A static Holstein distortion of the attractive Hubbard model on a chain with pentagons and eight sites per cell at n = 1

Spin-½ electrons move on an infinite one-dimensional lattice with sites A, B, C, D, E, F, G and L in each cell. Each cell's bonds, with the far end's cell offset in brackets, are of four types:
  α: A–B, A–L, E–F, E–D(1)
  β: A–C, E–G
  γ: B–D, F–L
  δ: D–F, L–B(1)
Coordination numbers are 3 for A, B, D, E, F and L, and 1 for C and G.

  H = −Σ_bonds t T_ij + Σ_sites U d_i,

with T_ij = Σ_σ (c†_iσ c_jσ + h.c.), n_i = n_i↑ + n_i↓ and d_i = n_i↑ n_i↓. Here t = 1 and U = −4. There is n = 1 electron per site, and e is the ground-state energy per site. A static distortion adds u n_i to H on C, and subtracts it on G, at an elastic cost Ku² per site, with |u| ≤ 4. For which K does the minimum of Φ = e(u) + Ku² provably lie at u ≠ 0, and where?

Bounds on e, Φ and |u| are rounded outwards (lower ones down, upper ones up), and the limits on K down. Gaps come from the printed numbers.

Lower bounds come from Anderson's argument. In a symmetry-averaged state equivalent terms have equal means, so one cell of H − μ Σ n_i has the same mean as any cluster operator h with the same total coefficient for each type of term. That mean is at least the lowest level of h over all particle numbers, or the sum of these if several clusters share h. The equivalent sites are A ~ E, B ~ D ~ F ~ L and C ~ G. At u ≠ 0 only the symmetries that keep the distortion count, so some types split. The coefficients are optimized on the sites A0 C0 F0 L0 B1 (I) and D0 E0 F0 G0 L0 (II), and then on A0 C0 D0 E0 F0 L0 B1 and A0 E0 F0 G0 L0 B1 D1, there with T_ij and S_i·S_j allowed on further pairs (S_i the spin at i), in 11 s a point. Sites are named by position, so B1 is site B of cell 1. Upper bounds are from matrix-product states of bond dimension up to 56. The gap between the two is given relative to the energy 0.647 that the undistorted trial state gains over uncorrelated sites, filled at random so as to minimize just the on-site terms. At u = 0 these have energy −2.000.

At u = 0, with sites numbered from 1 as listed, the coefficients on five sites, at μ = −2, round to
  h on I = −1.96 T_14 − 0.98 T_12 − 0.98 T_34 − 0.98 T_45 − 3.93 d_1 − 0.1 d_3 − 7.64 d_4 − 0.1 d_5 − 3.94 d_2 + 1.97 n_1 + 0.05 n_3 + 3.82 n_4 + 0.05 n_5 + 1.97 n_2.
  h on II = −2.04 T_23 − 1.02 T_24 − 1.02 T_35 − 1.02 T_13 − 4.07 d_2 − 0.1 d_1 − 7.95 d_3 − 0.11 d_5 − 4.06 d_4 + 2.03 n_2 + 0.05 n_1 + 3.98 n_3 + 0.05 n_5 + 2.03 n_4.
With 0, 1, 2, … electrons the lowest levels are about 0.00, −0.65, −2.81, −2.79, −3.273, −3.247, −3.273, −2.79, −2.81, −0.64, 0.01 on I; 0.00, −0.68, −2.93, −2.91, −3.420, −3.395, −3.426, −2.92, −2.94, −0.68, −0.01 on II. The proved minima give e ≥ [−3.2733 − 3.4258 − 2 × 8]/8 ≥ −2.838.

At u = 2, the coefficients on five sites, at μ = −2, round to
  h on I = −2 T_14 − T_12 − T_34 − T_45 − 4 d_1 − 7.78 d_4 + 0.09 d_5 − 4 d_2 − 0.31 d_3 + 4 n_2 + 2 n_1 + 3.84 n_4 − 0.01 n_5 + 0.14 n_3.
  h on II = −T_35 − T_13 − 2 T_23 − T_24 − 0.31 d_5 + 0.09 d_1 − 7.78 d_3 − 4 d_2 − 4 d_4 + 0.17 n_5 − 0.08 n_1 + 3.94 n_3 + 2 n_2.
The levels are about 0.00, −0.65, −2.88, −2.86, −2.997, −3.000, −3.001, −1.08, −0.45, 3.11, 3.94 on I; 0.00, −0.83, −4.39, −5.02, −6.941, −6.940, −6.937, −6.80, −6.82, −4.59, −3.94 on II. The proved minima give e ≥ [−3.0007 − 6.9407 − 2 × 8]/8 ≥ −3.243. A separate certificate, not shown, has less rounded coefficients, and its own minima over all particle numbers give −3.242.

The table's other lower bounds, including all those on 7 sites, come from separate certificates that are not shown. Unless stated otherwise, what follows uses the better lower bound in each row.
u | lower bound, 5 sites | lower bound, 7 sites | upper bound | gap
0 | −2.838 | −2.740 | −2.647 | 14%
0.25 | −2.857 | −2.789 | – | –
0.5 | −2.901 | −2.839 | −2.719 | 19%
1 | −3.009 | −2.952 | −2.829 | 19%
1.5 | −3.124 | −3.069 | −2.945 | 19%
2 | −3.242 | −3.189 | −3.064 | 19%
2.5 | −3.362 | −3.309 | −3.184 | 19%
3 | −3.483 | −3.431 | −3.305 | 19%
4 | −3.726 | −3.675 | – | –

The lattice distorts if some trial state has Φ below the lower bound at u = 0:
  u = 0.5: −2.719 is too high
  u = 1: (−2.740 + 2.829)/1² proves it for K < 0.089
  u = 1.5: (−2.740 + 2.945)/1.5² proves it for K < 0.091
  u = 2: (−2.740 + 3.064)/2² proves it for K < 0.081
  u = 2.5: (−2.740 + 3.184)/2.5² proves it for K < 0.071
  u = 3: (−2.740 + 3.305)/3² proves it for K < 0.062
So u ≠ 0 for every K < 0.091. The bound from five sites would reach K < 0.056. If the trial energy at u = 0 were exact, the limit would be 0.288.

A symmetry reverses u, and e is concave in u since H is linear in it. So between grid points e lies above the chords of the lower bounds. At K = 0.073 the best trial state has Φ ≤ −2.945 + 0.073 × 1.5² ≤ −2.780.
range of u | slope of the chord | Φ is at least | verdict
0 to 0.25 | −0.196 | −2.785 | possible
0.25 to 0.5 | −0.2 | −2.821 | possible
0.5 to 1 | −0.226 | −2.879 | possible
1 to 1.5 | −0.234 | −2.905 | possible
1.5 to 2 | −0.24 | −2.907 | possible
2 to 2.5 | −0.24 | −2.897 | possible
2.5 to 3 | −0.244 | −2.853 | possible
3 to 4 | −0.244 | −2.774 | excluded
Solving for the crossings, and rounding outwards, leaves 0.22 ≤ |u| ≤ 2.97.

At K = 0.05, u = 2.5 gives Φ ≤ −2.871, which leaves 0.77 ≤ |u| ≤ 4. At K = 0.1, u = 1 gives Φ ≤ −2.729, which leaves |u| ≤ 2.32. At K = 0.5, u = 0 gives Φ ≤ −2.647, which leaves |u| ≤ 0.69.